Gap at charge neutrality of a Dirac cone in a rectangular superlattice with plane group p2mm

In the infinite plane, H = σ·p + U + mσz with p = −i∇ and

U = −0.3 C₁ − 0.2 C₂
m = 0.1 + 0.4 C₃
C₁ = cos x
C₂ = cos y
C₃ = cos x cos y

The coordinates are the phases of the reciprocal basis vectors b₁ and b₂, the second anticlockwise of the first, and energies are in units of ħ|b₁| times the cone's velocity. Reciprocal vectors G = (h, j) have integer entries, and |G|² = h² + 1.5j². Number the bands in order as …, −1, 1, …, continuing from the bare cones. Bound Δ = min E₁(k) − max E₋₁(k).

Bounds, including those on ‖W‖ and |k| below, are rounded outwards (lower ones down, upper ones up). Percentages and bounds on Δ come from the printed numbers.

Subdivision and term-by-term estimates bound the two entries of W = U + mσz: −0.41 ≤ 0.1 − 0.3 C₁ − 0.2 C₂ + 0.4 C₃ ≤ 1 and −1 ≤ −0.1 − 0.3 C₁ − 0.2 C₂ − 0.4 C₃ ≤ 0.41. So ‖W‖ ≤ 1.

H has no lowest level, so a truncated matrix A gives no bound by itself. In the window |E| < 0.64, and for |k| ≤ 0.791, an omitted wave keeps a margin d = |G| − 0.791 − 1 − 0.64. If every d is positive, the omitted block of H − E has an inverse between ±1/d, even while W is being switched on. So by the Schur complement, with N states kept, bands −1 and 1 lie between levels N/2 and N/2 + 1 of A − R and the same levels of A + R, where R = Σ W|p⟩⟨p|W/d over the omitted states. A bound counts only if it falls inside the window. Where a coarse search puts the edges:

states | least d | E₋₁ at Γ, in A | certified | E₁ at Γ, in A | certified
18 | (√4 − 0.791) − 1.64 ≈ −0.43 | −0.0950 | no bound | 0.0950 | no bound
42 | (√9 − 0.791) − 1.64 ≈ 0.57 | −0.09497 | [−0.09518, −0.09476] | 0.09497 | [0.09476, 0.09518]
102 | (√22 − 0.791) − 1.64 ≈ 2.26 | −0.09497 | [−0.09497, −0.09496] | 0.09497 | [0.09496, 0.09497]

The lattice's symmetries, with the spin turned to match and time reversed for each reflection, leave 1/4 of the zone, a quadrilateral with corners Γ = (0, 0), X = (1/2, 0), Y = (0, 1/2) and S = (1/2, 1/2).

k | bare cones | E₋₁ | E₁
Γ | 0, 0 | [−0.095, −0.094] | [0.094, 0.095]
X | −0.50, 0.50 | [−0.486, −0.485] | [0.485, 0.486]
Y | −0.61, 0.61 | [−0.517, −0.516] | [0.516, 0.517]
S | −0.79, 0.79 | [−0.555, −0.554] | [0.554, 0.555]

A is affine in k. On a triangle, the top Ritz value of A + R in the centre's states up to band −1 is convex, and so greatest at a corner. Six triangles give E₋₁ ≤ −0.037:

corners | top Ritz value there
Γ, (0, 1/4), (1/4, 1/4) | −0.037, −0.266, −0.344
Γ, (1/4, 0), (1/4, 1/4) | −0.042, −0.228, −0.335
(0, 1/4), Y, (1/4, 1/4) | −0.282, −0.503, −0.322
(1/4, 0), X, (1/4, 1/4) | −0.247, −0.467, −0.305
(1/4, 1/4), Y, S | −0.351, −0.469, −0.520
(1/4, 1/4), X, S | −0.354, −0.391, −0.504

For E₁, add to A − R a large multiple of the projector on the centre's states up to band −1. By its rank, the least eigenvalue is still at most the level that bounds E₁. That is concave, and so least at a corner. Six triangles give E₁ ≥ 0.037:

corners | least eigenvalue there
Γ, (0, 1/4), (1/4, 1/4) | 0.037, 0.266, 0.344
Γ, (1/4, 0), (1/4, 1/4) | 0.042, 0.227, 0.335
(0, 1/4), Y, (1/4, 1/4) | 0.282, 0.503, 0.322
(1/4, 0), X, (1/4, 1/4) | 0.247, 0.467, 0.304
(1/4, 1/4), Y, S | 0.351, 0.469, 0.519
(1/4, 1/4), X, S | 0.354, 0.390, 0.503

Conversely, E₋₁ ≥ −0.0949684 at Γ and E₁ ≤ 0.0949684 there too, so Δ ≤ 0.1899368. The slack is the distance to that, as a share of its size. Now bisect the worst cell repeatedly, each half keeping its parent's bound if that is better.

triangles | max E₋₁ ≤ | min E₁ ≥ | Δ ≥ | slack | time
6 + 6 | −0.037 | 0.037 | 0.074 | 61% | 0.2 s
24 + 24 | −0.09454 | 0.09454 | 0.18908 | 0.45% | 0.97 s
100 + 100 | −0.0949682 | 0.0949682 | 0.1899364 | 0.00021% | 4.4 s

So 0.1899364 ≤ Δ ≤ 0.1899368. Discarding the cells whose bounds rule them out puts the maximum within 0.00039 of Γ and the minimum within 0.00039 of Γ, up to symmetry.